Rydberg blockade on a 25-site patch of the honeycomb lattice, at detuning Δ = 1

25 atoms sit on a triangular grid of spacing 1 (dots are empty):
   .   .   .   1   .   .   2
 3   .   4   5   .   6   7
   8   9   .  10  11   .   .
12   .  13  14   .  15  16
   .   .   .  17  18   .  19
 .   .  20  21   .   .   .
   .   .   .  22  23   .   .
 .   .   .   .   .  24  25
A radius of 1.9 blockades 66 pairs. No such pair may be doubly excited. In units of half the Rabi frequency, H = −Σ σˣᵢ − Δk on the allowed configurations, where k counts excited atoms and Δ = 1. Bound the lowest energy E₀.

Bounds, including those on Hψ/ψ, ⟨k⟩ and the cliques' levels, are rounded outwards (lower ones down, upper ones up). Widths come from the printed bounds.

Keeping the blockade only inside the cliques {1,4,5,10}, {2,6,7}, {3,8,9,12}, {11,15,16,18}, {13,14}, {17,20,21,22}, {19}, {23,24,25} enlarges the space, which can only lower the energy. Each clique is then a superatom whose drive grows as √size, with lowest level −(1 + √(1 + 4×4))/2 > −2.562, −(1 + √(1 + 4×3))/2 > −2.303, −(1 + √(1 + 4×2))/2 = −2 and −(1 + √(1 + 4×1))/2 > −1.619, so E₀ ≥ −4×2.562 − 2×2.303 − 2 − 1.619 = −18.473.

Off-diagonal elements are ≤ 0, so E₀ ≥ min Hψ/ψ for any ψ > 0 (Barta). The N(k) configurations with k excitations leave at most F(k) atoms free to be excited. Take ψ = 0.74ᵏ. Then Hψ/ψ (last column) is lowest for an excited set that leaves the most free:
k | N | such a set | its free atoms | F | −k/0.74 − k − 0.74F ≥
0 | 1 | {} | {1…25} | 25 | −18.5
1 | 25 | {2} | {1,3,4,5,8…25} | 22 | −18.64
2 | 234 | {2,19} | {1,3,4,5,8…14,17,18,20…25} | 19 | −18.77
3 | 1063 | {2,19,25} | {1,3,4,5,8…14,17,18,20,21,22} | 16 | −18.9
4 | 2521 | {1,2,11,19} | {3,8,9,12,13,17,20…25} | 12 | −18.29
5 | 3118 | {1,2,11,19,25} | {3,8,9,12,13,17,20,21,22} | 9 | −18.42
6 | 1859 | {1,2,3,11,13,19} | {21…25} | 5 | −17.81
7 | 421 | {3,5,13,18,19,22,25} | {2,6,7} | 3 | −18.68
8 | 16 | {1,2,3,11,13,19,21,24} | {} | 0 | −18.82
So this ψ gives E₀ ≥ −18.90. From above, ψ = 0.75ᵏ weights the rows by N×0.5625ᵏ ≈ 1, 14.1, 74.0, 189, 252, 176, 58.9, 7.50, 0.160. The unrounded weights give ⟨k⟩ ≥ 3.913, so E₀ ≤ −(1 + 2/0.75)⟨k⟩ ≤ −14.34.

Now let ψ be any function of k. Barta gives E₀ ≥ −18.35 if every ratio r(k) = ψ(k+1)/ψ(k) has F(k)r(k) ≤ 18.35 − k − k/r(k−1). Rounding each down:
  r(0) = 18.35/25 → 0.734
  r(1) = (18.35 − 1 − 1/0.734)/22 → 0.7267
  r(2) = (18.35 − 2 − 2/0.7267)/19 → 0.7156
  r(3) = (18.35 − 3 − 3/0.7156)/16 → 0.6973
  r(4) = (18.35 − 4 − 4/0.6973)/12 → 0.7177
  r(5) = (18.35 − 5 − 5/0.7177)/9 → 0.7092
  r(6) = (18.35 − 6 − 6/0.7092)/5 → 0.7779
  r(7) = (18.35 − 7 − 7/0.7779)/3 → 0.7838
and finally 18.35 − 8 − 8/0.7838 ≈ 0.14 ≥ 0. This is a tridiagonal eigenproblem with squared off-diagonals (k+1)F(k) = 25, 44, 57, 64, 60, 54, 35, 24. Rayleigh's upper bound replaces F(k) by its mean (k+1)N(k+1)/N(k), giving 25, 2²×234/25 ≈ 37.4, 3²×1063/234 ≈ 40.9, 4²×2521/1063 ≈ 37.9, 5²×3118/2521 ≈ 30.9, 6²×1859/3118 ≈ 21.5, 7²×421/1859 ≈ 11.1, 8²×16/421 ≈ 2.43.

Barta's and Rayleigh's bounds, each optimized separately, with parameters counted after symmetry and widths relative to the 7.0817 that driving provably gains below −8:
  ψ(k), from the two tridiagonal eigenvalues (8 parameters): [−18.3464, −14.4011], 56%
  a factor per excited atom (24 parameters, 0.2 s): [−17.6430, −14.9576], 38%
  × a function of k (31 parameters, 0.2 s): [−16.7896, −14.9741], 26%
  × a factor per free atom (51 parameters, 0.9 s): [−15.6150, −15.0653], 7.8%
  eigenvector (all 9258 configurations): [−15.0818, −15.0817]

Elsewhere ψ(k) gives [−5.38, −4.85] at Δ = −4, [−14.02, −11.04] at Δ = 0, [−23.72, −19.07] at Δ = 2 and [−161.19, −160.12] at Δ = 20. For large Δ the ends approach −8Δ − 24/Δ and −8Δ − 2.43/Δ.